Bounds on the charge gap of [18]annulene in the Hubbard model

The molecule is C₁₈H₁₈, with the SMILES C1=CC=CC=CC=CC=CC=CC=CC=CC=C1. Its 18 carbons, numbered in that order, have one π orbital each, and the 18 bonds are 1–2–…–18 and 1–18. The Hamiltonian is H = −t Σ hᵢⱼ + U Σ nᵢ↑nᵢ↓, where hᵢⱼ = Σσ (c†ᵢσ cⱼσ + h.c.) hops along a bond. Here t = 1 and U = 8, so energies are in units of t.

E(N) is the lowest energy of this finite lattice model with N π electrons and any spin. We bound Δ = E(19) + E(17) − 2E(18), the model's ionization energy less its electron affinity.

Bounds are rounded outwards (lower ones down, upper ones up). Differences and percentages come from the printed numbers.

The Hückel levels are ±2, ±1.8794 (twice), ±1.5321 (twice), ±1 (twice) and ±0.3473 (twice), so 18 free electrons close a shell below a gap of 0.6946. The graph is bipartite, so particle–hole symmetry gives E(19) = E(17) + 8.

energy | N = 17 | N = 18 | N = 19 | second difference
free electrons | −22.6879 | −23.0352 | −22.6879 | 0.6946
least interaction energy | 0 | 0 | 8 | 8
best determinant found (upper bounds) | −5.385 | −4.429 | 2.615 | 6.088
matrix-product state (upper bounds) | −7.493 | −5.916 | 0.507 | 4.846

To prove Δ > 0, lower bounds on E(17) and E(19) must add up to more than 2×(−5.916) = −11.832. For each N we minimize ⟨H⟩ over moments for which ⟨A†B⟩ is a positive semidefinite matrix and ⟨A†(Σnᵢ − N)⟩ = 0, averaging over the 36 permutations of the atoms that preserve H, and verify the dual solution in interval arithmetic. For N = 17 and 19 every multiplet has a member with total Sᶻ = ½, so that is fixed too. Rung 0 draws A and B from 1, cᵢσ, nᵢ, nᵢ↑nᵢ↓, cᵢ↑cᵢ↓ and the spins Sᵢ, and each later rung adds a family, all together with adjoints, spin-rotated images and i ↔ j.

rung | added | most moments | seconds | E(17) ≥ | E(18) ≥ | E(19) ≥ | Δ ≥ | Δ ≤
0 | – | 93 | 0.4 | −22.688 | −23.036 | −14.688 | −25.544 | 39.086
1 | nᵢ↓cᵢ↑ on the 18 atoms | 129 | 0.4 | −10.091 | −7.777 | −2.091 | −0.350 | 8.568
2 | Sᶻᵢcⱼ↑ + S⁻ᵢcⱼ↓ on the 18 bonds | 246 | 1.4 | −9.127 | −6.844 | −1.127 | 1.578 | 6.702
3 | Sᶻᵢcₖ↑ + S⁻ᵢcₖ↓ on the 18 pairs i, k two bonds apart | 431 | 5.4 | −8.735 | −6.481 | −0.735 | 2.362 | 5.976
4 | c†ᵢσ cⱼσ′ and cᵢσ cⱼσ′ on the 18 bonds | 617 | 9.4 | −8.685 | −6.468 | −0.685 | 2.462 | 5.950
5 | nᵢcⱼ↑ on the 18 bonds | 849 | 21 | −8.513 | −6.458 | −0.513 | 2.806 | 5.930
6 | S⁺ᵢcⱼ↓ on the 18 bonds | 1178 | 87 | −8.509 | −6.458 | −0.509 | 2.814 | 5.930
7 | Sᶻᵢ(nⱼ↓ − ½)cⱼ↑ + S⁻ᵢ(nⱼ↑ − ½)cⱼ↓ on the 18 bonds | 1537 | 143 | −8.115 | −6.231 | −0.115 | 3.602 | 5.476

Rung 2 is the first to prove Δ > 0. By the last, 18 electrons are favoured over both 17 and 19 for every chemical potential between −5.916 + 8.115 = 2.199 and −0.115 + 5.916 = 5.801. From rung 2 on, the interaction provably widens the free gap of 0.6946. Rung 3 shows that the determinants' 6.088 is too high. The last brackets on the three energies are 0.622, 0.315 and 0.622 wide, which makes that on Δ 1.874 wide, or 39% of the trial states' |Δ|.

Rung 7 gives these bounds when it is told less about the sector.

rung 7 with | E(17) ≥ | E(18) ≥ | E(19) ≥ | Δ ≥ | Δ ≤
no condition on Sᶻ | −8.147 | −6.231 | −0.147 | 3.538 | 5.476
only ⟨Σnᵢ⟩ = N | −8.148 | −6.231 | −0.148 | 3.536 | 5.476

These are some of the last rung's uncertified moments, with the symmetry-averaged trial states' in brackets.

moment | N = 17 | N = 18 | N = 19
⟨n₁⟩ | 0.944 (0.944) | 1.000 (1.000) | 1.056 (1.056)
Σ⟨nᵢ↑nᵢ↓⟩ | 0.664 (0.612) | 0.688 (0.662) | 1.664 (1.612)

For other values of U rung 7 gives:

U | E(17) | E(18) | E(19) | Δ ≥ | trial Δ | Δ ≤
1 | [−19.150, −18.964] | [−18.919, −18.813] | [−18.150, −17.963] | 0.326 | 0.699 | 0.911
2 | [−16.292, −15.889] | [−15.563, −15.272] | [−14.292, −13.891] | −0.040 | 0.764 | 1.346
4 | [−12.241, −11.555] | [−10.829, −10.355] | [−8.241, −7.556] | 0.228 | 1.599 | 2.547
16 | [−5.185, −4.861] | [−3.274, −3.083] | [10.815, 11.138] | 11.796 | 12.443 | 12.825